Delsarte–Yudin bounds for 91 particles on the sphere S² with the dome-shaped repulsion max(0, 1 − (r/0.8)²)²

N = 91 classical particles lie on the unit sphere in ℝ³, and r is the chord between two. The energy E sums max(0, 1 − (r/0.8)²)² over all 4095 pairs, and E₀ is its minimum. Particles may coincide.

Bounds are rounded outwards (lower ones down, upper ones up). Gaps and the slack on the trial come from the printed bounds.

Write max(0, 1 − (r/0.8)²)² as f(t), with t = x·y = 1 − r²/2. The zonal polynomials of S² are P₁ = t, P₂ = (3t² − 1)/2, P₃ = (5t³ − 3t)/2, P₄ = (35t⁴ − 30t² + 3)/8, P₅ = (63t⁵ − 70t³ + 15t)/8, … By the addition theorem, each structure factor S_k = 1 + (2/91) Σ_pairs P_k(t) is a sum of squares. For h = Σ c_k P_k,
E = 4140.5 c₀ − 45.5 h(1) + Σ_pairs (f − h) + 45.5 Σ_(k≥1) c_k S_k,
so E₀ ≥ 4140.5 c₀ − 45.5 h(1) if h ≤ f and c₁, c₂, … ≥ 0. Numerically f = 0.0533 + 0.147 P₁ + 0.207 P₂ + 0.221 P₃ + 0.193 P₄ + 0.137 P₅ + 0.0729 P₆ + 0.0181 P₇ − 0.0156 P₈ − 0.0264 P₉ − 0.0201 P₁₀ + … The negative P₈ term rules out h = f.

Linear programs find h, and interval arithmetic proves h ≤ f. The dual optimum (uncertified) gives a particle w partners at each contact point t, and its first negative S_k shows the least degree worth trying next. Up to degree 4 nothing beats h = 0 noticeably.
degree | t (w) with w ≥ 0.01 | f(t) | lower bound | next S_k ≤ −0.002 (k ≤ 30) | seconds
5 | −0.777 (25), −0.012 (39.9), 0.753 (25.1) | 0, 0, 0.052 | 59.9 | S₆ = −27 | 0.07
7 | −0.886 (13.1), −0.446 (25.6), 0.168 (28.4), 0.721 (20.3), 1 (2.6) | 0, 0, 0, 0.016, 1 | 134.90 | S₈ = −0.076 | 0.08
9 | −0.886 (13.1), −0.446 (25.6), 0.167 (28.4), 0.72 (20.3), 1 (2.6) | 0, 0, 0, 0.016, 1 | 134.90 | S₁₁ = −8.9 | 0.07
12 | −0.896 (11.9), −0.504 (21.6), −0.16 (8.8), 0.194 (24.8), 0.72 (20.1), 1 (2.7) | 0, 0, 0, 0, 0.016, 1 | 136.22 | S₁₃ = −6.8 | 0.06
30 | −0.91 (9.9), …, 0.126 (2.7), 0.259 (13.4), 0.718 (20), 1 (2.7) | 0, …, 0, 0, 0.014, 1 | 137.35 | – | 0.1

The best of 300 descents puts the particles on 24 sites, to within r = 0.02: 19 sites holding 4 and 5 sites holding 3. Between sites t runs from −0.966 to 0.757. Its S_k start 0.051, 0.016, 0.0057, 0.13, 0.063, 0.21, 0.13, 8.0, 17, 3.0. Its verified energy gives 137.35 ≤ E₀ ≤ 143.78. Random positions average 218.40, so the correlation energy (the amount that the upper bound saves) is 74.62. Relative to the correlation energy, the gap is 112% at degree 5, 12% at 7, 12% at 9, 10% at 12 and 8.6% at 30.

A short certificate is exactly
h = 0.04384 + 0.1274 P₁ + 0.1854 P₂ + 0.211 P₃ + 0.1889 P₄ + 0.1376 P₅ + 0.0728 P₆ + 0.027 P₇ + 0.0044 P₁₁ + 0.0016 P₁₂,
with h ≤ f proved on 19 subintervals. It has h(1) = 0.99994 against f(1) = 1, so E₀ ≥ 136.02. Its slack on the trial is 7.76. From unrounded values, the S_k supply 39.1% of that, including S₁ (3.8%), S₄ (14.7%), S₅ (5.1%) and S₆ (9.1%). The table shares out the rest, assigning the trial's pairs to the nearest local minimum of f − h.
t | P₁, P₂, P₃, P₄, P₅, P₆, P₇, P₁₁, P₁₂ | f | h | pairs | share of slack
−0.896 | −0.896, 0.704, −0.454, 0.184, 0.066, −0.263, 0.38, 0.08, 0.078 | 0 | −0.00006 | 516 | 11.2%
−0.507 | −0.507, −0.114, 0.435, −0.3, −0.074, 0.319, −0.237, −0.041, 0.227 | 0 | −0.00009 | 861 | 3.6%
−0.159 | −0.159, −0.462, 0.228, 0.283, −0.264, −0.159, 0.273, 0.228, −0.094 | 0 | −0.00006 | 344 | 1.3%
0.195 | 0.195, −0.443, −0.274, 0.239, 0.303, −0.091, −0.293, −0.183, −0.176 | 0 | −0.00005 | 1313 | 22.9%
0.72 | 0.72, 0.278, −0.147, −0.393, −0.392, −0.19, 0.082, −0.048, −0.218 | 0.01563 | 0.01562 | 932 | 21.8%
1 | 1, 1, 1, 1, 1, 1, 1, 1, 1 | 1.00000 | 0.99994 | 129 | 0.1%

The same h gives E₀ ≥ 0.02192N² − 0.49997N for every N.
N | lower | trial's sites × occupancy | upper
89 | 129.13 | 17×4 + 7×3 | 137.11
90 | 132.55 | 18×4 + 6×3 | 140.35
91 | 136.02 | 19×4 + 5×3 | 143.78
92 | 139.53 | 1×5 + 18×4 + 5×3 | 148.05
93 | 143.08 | 21×4 + 3×3 | 150.60

Must particles come close? If all pairs have r ≥ r₀, h ≤ f is only needed there, and degree 30 gives E ≥ 137.97 for r₀ = 0.05, E ≥ 143.44 for r₀ = 0.1 and E ≥ 158.4 for r₀ = 0.2. The last exceeds the upper bound, so every ground state has a pair with r < 0.2.